A local average in the hard-core lattice gas on the dual bow-tie lattice

The infinite dual bow-tie lattice has sites A, B and C in each cell (x,y). The bonds are A–B, A–B(1,0), A–C(0,−1), B–C, B–C(−1,0) and their translates, where a bare letter means cell 0. Each site holds n = 0 or 1 particles. The Boltzmann weight has a factor (1 − nᵢnⱼ) for each bond and (1/2)^nᵢ for each site. Bound ⟨nᵢ⟩ on site A, averaged over the lattice's symmetries, in any periodic Gibbs state.

Bounds are rounded outwards (lower ones down, upper ones up), and the gaps between them come from the printed numbers.

Averaging over lattice symmetries keeps a state Gibbs. In a Gibbs state any finite set of free sites has Boltzmann probabilities given its boundary (the Dobrushin–Lanford–Ruelle equations), but the boundary's distribution is unknown. So any quantity's average lies between its least and greatest conditional mean, and terms that average to zero by symmetry may be added to it first. The tables give these conditional means, with one boundary state for each distinct row of means, and in each ⟨X⟩ is the wanted average. Boundary states that break an exclusion, or leave the free sites no allowed state, cannot occur and are left out.

Let site 0 = A be free, with the boundary 1 = B, 2 = B(1,0), 3 = C(0,−1). Take X = n₀ and Y = n₃. By symmetry ⟨X⟩ = ⟨Y⟩.
boundary | odds 0:1 | X | Y | X − (X − Y) | X − (1/4)(X − Y)
000 | 2:1 | 1/3 | 0 | 0 | 1/4
001 | 1:0 | 0 | 1 | 1.000 | 1/4
010 | 1:0 | 0 | 0 | 0 | 0
X − (X − Y) is least at 000 and 010, so ⟨X⟩ ≥ 0. X − (1/4)(X − Y) is greatest at 000 and 001, so ⟨X⟩ ≤ 1/4.

Let sites 0 = A and 1 = B be free, with the boundary 2 = B(1,0), 3 = C(0,−1), 4 = A(−1,0), 5 = C, 6 = C(−1,0). Take X = n₀, Y = n₃, V = n₁ and W = n₂. By symmetry ⟨X⟩ = ⟨Y⟩ and ⟨V⟩ = ⟨W⟩.
boundary | odds 00:01:10 | X | Y | V | W | X − (3/14)(X − Y) − (3/14)(V − W) | X − (1/4)(X − Y)
00000 | 2:1:1 | 1/4 | 0 | 1/4 | 0 | 1/7 | 0.188
00001 | 2:0:1 | 1/3 | 0 | 0 | 0 | 0.262 | 1/4
01000 | 2:1:0 | 0 | 1 | 1/3 | 0 | 1/7 | 1/4
01001 | 1:0:0 | 0 | 1 | 0 | 0 | 0.214 | 1/4
10000 | 2:1:0 | 0 | 0 | 1/3 | 1 | 1/7 | 0
10001 | 1:0:0 | 0 | 0 | 0 | 1 | 0.214 | 0
11000 | 2:1:0 | 0 | 1 | 1/3 | 1 | 0.357 | 1/4
11001 | 1:0:0 | 0 | 1 | 0 | 1 | 0.429 | 1/4
X − (3/14)(X − Y) − (3/14)(V − W) is least at 00000, 01000 and 10000, so ⟨X⟩ ≥ 1/7. X − (1/4)(X − Y) is greatest at 00001, 01000 and three other rows, so ⟨X⟩ ≤ 1/4.

Let sites 0 = A, 1 = B and 2 = C be free, with the boundary 3 = B(1,0), 4 = C(0,−1), 5 = A(−1,0), 6 = C(−1,0), 7 = A(0,1). Take X = (n₀ + n₂)/2, Y = (n₄ + n₇)/2, V = n₁ and W = n₃. By symmetry ⟨X⟩ = ⟨Y⟩ and ⟨V⟩ = ⟨W⟩.
boundary | odds 000:001:010:100:101 | X | Y | V | W | X − (16/63)(X − Y) − (6/25)(V − W) | X − (1/4)(X − Y)
00000 | 4:2:2:2:1 | 3/11 | 0 | 2/11 | 0 | 923/5775 | 0.205
00001 | 2:0:1:1:0 | 1/8 | 1/2 | 1/4 | 0 | 0.160 | 0.219
00010 | 4:2:0:2:1 | 1/3 | 0 | 0 | 0 | 0.249 | 1/4
00011 | 2:0:0:1:0 | 1/6 | 1/2 | 0 | 0 | 0.251 | 1/4
01001 | 2:0:1:0:0 | 0 | 1 | 1/3 | 0 | 0.174 | 1/4
01011 | 1:0:0:0:0 | 0 | 1 | 0 | 0 | 0.254 | 1/4
10000 | 2:0:1:0:0 | 0 | 0 | 1/3 | 1 | 0.160 | 0
10001 | 2:0:1:0:0 | 0 | 1/2 | 1/3 | 1 | 0.287 | 0.125
10010 | 1:0:0:0:0 | 0 | 0 | 0 | 1 | 0.240 | 0
10011 | 1:0:0:0:0 | 0 | 1/2 | 0 | 1 | 0.367 | 0.125
11001 | 2:0:1:0:0 | 0 | 1 | 1/3 | 1 | 0.414 | 1/4
11011 | 1:0:0:0:0 | 0 | 1 | 0 | 1 | 0.494 | 1/4
X − (16/63)(X − Y) − (6/25)(V − W) is least at 00000, so ⟨X⟩ ≥ 923/5775. X − (1/4)(X − Y) is greatest at 00010, 00011 and four other rows, so ⟨X⟩ ≤ 1/4.

Using every such identity gives a linear program for the boundary states' probabilities. Each row below adds one set of free sites, which replaces any that it contains. Gaps are relative to |⟨nᵢ⟩|, which is 0.201 at the last row's midpoint.
region added | unknowns | ⟨nᵢ⟩ ≥ | ⟨nᵢ⟩ ≤ | gap | time
each single site | 13 | 0.099 | 0.250 | 75% | 0.02 s
C(0,−1), A | 14 | 0.099 | 0.250 | 75% | 0.02 s
A, B | 31 | 0.185 | 0.207 | 11% | 0.03 s
A, B, C | 27 | 0.187 | 0.206 | 9.5% | 0.03 s
A, A(1,0), B(1,0) | 48 | 0.190 | 0.206 | 8.0% | 0.05 s
A, B, C, A(0,1) | 85 | 0.1983 | 0.2036 | 2.6% | 0.07 s
A, C, A(1,0), B(1,0), C(1,0) | 88 | 0.1990 | 0.2036 | 2.3% | 0.06 s
A, C, A(1,0), B(1,0), C(1,0), A(0,1) | 96 | 0.1991 | 0.2022 | 1.5% | 0.08 s
A, C, A(1,0), B(1,0), C(1,0), A(0,1), A(1,1) | 72 | 0.1991 | 0.2022 | 1.5% | 0.05 s
C(0,−1), A, C, A(1,0), B(1,0), C(1,0), A(0,1), A(1,1) | 192 | 0.1995 | 0.2022 | 1.3% | 0.3 s

In row 10, the range is [0.0000, 0.3034] from one region and its own symmetries alone, [0.1893, 0.2052] with identities between single sites and [0.1995, 0.2022] with those between pairs. With the weight (1/2)^(nᵢ) changed to w^(nᵢ), row 10 gives [0.1191, 0.1197] at w = 1/5, [0.1617, 0.1631] at w = 1/3, [0.2277, 0.2317] at w = 2/3 and [0.2458, 0.2508] at w = 4/5.